Effective mass along ∇x from the ground state's density, in a hexagonal lattice with space group P3̄c1

In the infinite continuum, H = −∇² + (∇²√ρ)/√ρ has ground state √ρ, where

ρ = 1 + 0.3 C₁ + 0.2 C₂
C₁ = cos(x + 2z) + cos(y − 2z) + cos(x − y − 2z)
C₂ = [sin(2x − y) − sin(x − 2y) − sin(x + y)] sin z

The coordinates are the phases of the reciprocal basis vectors, in which ∇² = ∂x² + ∂x∂y + ∂y² + 0.5∂z². For small k along ∇x the lowest band is φ|k|². Bound φ = m/m*, which is also a mean-field condensate's superfluid fraction at this density.

Bounds and percentage ranges are rounded outwards (lower limits down, upper ones up). Percentages come from the printed numbers.

For periodic u, the state √ρ exp(iκ(x + u)) has energy κ²J, where J = ⟨ρ|∇(x + u)|²⟩ is a mean over the cell. The best u is exact to order κ², so φ = min J. Subdividing the cell proves 0.09 ≤ ρ ≤ 1.91, so φ ≥ 0.09. By Cauchy–Schwarz, any conserved current also gives a lower bound. A uniform one gives φ ≥ 1/⟨1/ρ⟩ ≥ 0.77. At fixed x, ρ averages to 1, so no u(x) improves on φ ≤ 1.

Any u has a residual r = ∇·ρ∇(x + u), and correcting it would lower J by exactly ⟨r (−∇·ρ∇)⁻¹ r⟩. Replacing ρ there by its extremes puts the minimum between J − R/0.09 and J − R/1.91, where R = ⟨r (−∇²)⁻¹ r⟩. These 32 waves are needed, with −∇²f = tf:

wave | t | mean square
f₁ = sin(x + 2z) | 3 | 1/2
f₂ = sin(y − 2z) + sin(x − y − 2z) | 3 | 1
f₃ = sin(2x − y + z) − sin(x + y + z) | 3.5 | 1
f₄ = sin(2x − y − z) − sin(x + y − z) | 3.5 | 1
f₅ = sin(y − z) − sin(x − y − z) | 1.5 | 1
f₆ = sin 2z | 2 | 1/2
f₇ = sin(2x − y) + sin(x + y) | 3 | 1
f₈ = sin(2y + z) − sin(2x − 2y + z) | 4.5 | 1
f₉ = sin(2x − y + 2z) + sin(x + y + 2z) | 5 | 1
f₁₀ = sin(2x − y − 2z) + sin(x + y − 2z) | 5 | 1
f₁₁ = cos(x − 2y) sin 2z | 5 | 1/4
f₁₂ = sin(y − 3z) − sin(x − y − 3z) | 5.5 | 1
f₁₃ = sin(3x − y + z) − sin(2x + y + z) | 7.5 | 1
f₁₄ = sin(3x − 2y − z) − sin(x + 2y − z) | 7.5 | 1
f₁₅ = sin(2x − 3y − z) + sin(x − 3y + z) | 7.5 | 1
f₁₆ = sin(2y + 3z) − sin(2x − 2y + 3z) | 8.5 | 1
f₁₇ = sin 3x | 9 | 1/2
f₁₈ = sin 3y + sin(3x − 3y) | 9 | 1
f₁₉ = sin(x − 4z) | 9 | 1/2
f₂₀ = sin(y + 4z) + sin(x − y + 4z) | 9 | 1
f₂₁ = sin(3x + 2z) | 11 | 1/2
f₂₂ = sin(3x − 2z) | 11 | 1/2
f₂₃ = sin(3y + 2z) + sin(3x − 3y + 2z) | 11 | 1
f₂₄ = sin(3y − 2z) + sin(3x − 3y − 2z) | 11 | 1
f₂₅ = sin(3x − y + 3z) − sin(2x + y + 3z) | 11.5 | 1
f₂₆ = sin(3x − 2y − 3z) − sin(x + 2y − 3z) | 11.5 | 1
f₂₇ = sin(2x − 3y − 3z) + sin(x − 3y + 3z) | 11.5 | 1
f₂₈ = sin(4x − 2y) + sin(2x + 2y) | 12 | 1
f₂₉ = sin(2x + 4z) | 12 | 1/2
f₃₀ = sin(2y − 4z) + sin(2x − 2y − 4z) | 12 | 1
f₃₁ = sin(4x − 2y + 2z) + sin(2x + 2y + 2z) | 14 | 1
f₃₂ = sin(4x − 2y − 2z) + sin(2x + 2y − 2z) | 14 | 1

∇x·∇C₁ = −f₁ − 0.5 f₂ and ∇x·∇C₂ = 0.75 f₃ − 0.75 f₄. So u = 0 has r = −0.3 f₁ − 0.15 f₂ + 0.15 f₃ − 0.15 f₄ and R = 0.3²×(1/2)/3 + 0.15²×1/3 + 0.15²×1/3.5 + 0.15²×1/3.5 ≈ 0.03536, giving 0.607 ≤ φ ≤ 0.982, which gains nothing from below. Next vary u in f₁, f₂, f₃ and f₄.

−∇·(C₁∇f₁) = (3/4) f₇ + (9/4) f₂₀ + 3 f₂₉
−∇·(C₂∇f₁) = −(1/8) f₅ + (1/2) f₈ + (5/8) f₁₂ + (7/8) f₁₃ − f₁₆ − (11/8) f₂₅
−∇·(C₁∇f₂) = (3/4) f₇ + (9/2) f₁₉ − (9/4) f₂₀ + 3 f₃₀
−∇·(C₂∇f₂) = −(1/8) f₅ + (1/2) f₈ + (5/8) f₁₂ − (7/8) f₁₄ + (7/8) f₁₅ − f₁₆ + (11/8) f₂₆ − (11/8) f₂₇
−∇·(C₁∇f₃) = −(1/2) f₅ + 2 f₁₄ − (9/4) f₁₆ + 3 f₂₅
−∇·(C₂∇f₃) = (1/2) f₆ + (3/8) f₇ − (5/8) f₉ − (5/4) f₁₁ − (9/4) f₁₇ − (9/8) f₁₈ + (11/4) f₂₁ + (11/8) f₂₃ + (3/2) f₂₈ − (7/4) f₃₁
−∇·(C₁∇f₄) = −(5/4) f₈ − (3/2) f₁₂ + 2 f₁₃ + 3 f₂₆
−∇·(C₂∇f₄) = (1/2) f₆ − (3/8) f₇ + (5/8) f₁₀ − (5/4) f₁₁ + (9/4) f₁₇ + (9/8) f₁₈ − (11/4) f₂₂ − (11/8) f₂₄ − (3/2) f₂₈ + (7/4) f₃₂

With coefficients c₁, c₂, c₃ and c₄, J = 1 + 0.3 c₁ + 0.3 c₂ − 0.3 c₃ + 0.3 c₄ + 1.5 c₁² + 3 c₂² + 3.5 c₃² + 3.5 c₄². Near its minimum, u = −0.1 f₁ − 0.05 f₂ + 0.04 f₃ − 0.04 f₄ has J ≈ 0.9647 and
r = 0.01 f₃ − 0.01 f₄ + 0.00225 f₅ + 0.02775 f₇ + 0.005 f₉ + 0.005 f₁₀ + 0.00075 f₁₂ + 0.0415 f₁₃ − 0.03275 f₁₄ + 0.00875 f₁₅ − 0.003 f₁₆ + 0.036 f₁₇ + 0.018 f₁₈ + 0.0675 f₁₉ + 0.03375 f₂₀ − 0.022 f₂₁ − 0.022 f₂₂ − 0.011 f₂₃ − 0.011 f₂₄ − 0.0635 f₂₅ + 0.04975 f₂₆ − 0.01375 f₂₇ − 0.024 f₂₈ + 0.09 f₂₉ + 0.045 f₃₀ + 0.014 f₃₁ + 0.014 f₃₂.
Then R ≈ 0.00243 (its largest parts being 14% from f₂₅, 14% from f₂₉ and 11% from f₇), so 0.937 ≤ φ ≤ 0.964. The best u has the symmetry of ∇x·∇ρ, and all such waves up to a cutoff give:

symmetrized waves in u | J ≤ | φ ≥ | φ ≤ | width/(1 − φ) | time
13 with t ≤ 3.5 | 0.965 | 0.939 | 0.964 | 65% | 2 ms
29 with t ≤ 7 | 0.965 | 0.939 | 0.964 | 65% | 1 ms
68 with t ≤ 11.5 | 0.9626 | 0.9531 | 0.9622 | 24% | 2 ms
150 with t ≤ 19.5 | 0.9618 | 0.9596 | 0.9617 | 5.5% | 3 ms
333 with t ≤ 33 | 0.96152 | 0.96122 | 0.96151 | 0.75% | 9 ms

So 1.04003 ≤ m*/m ≤ 1.04035. The table's percentages take 1 − φ as 0.03849. Second order in ρ − 1 gives 1 − 0.03536, which is provably too high, by 8.1% to 8.9% of 1 − φ. Along ∇z, φ lies in [0.8929, 0.8931], so that direction is heavier.

Changing the modulation gives:

ρ | second order | certified φ
1 + 0.15 C₁ + 0.1 C₂ | 0.9912 | [0.9909, 0.9910]
1 + 0.2 C₂ | 0.9871 | [0.9868, 0.9869]
1 + 0.3 C₁ | 0.9775 | [0.9758, 0.9759]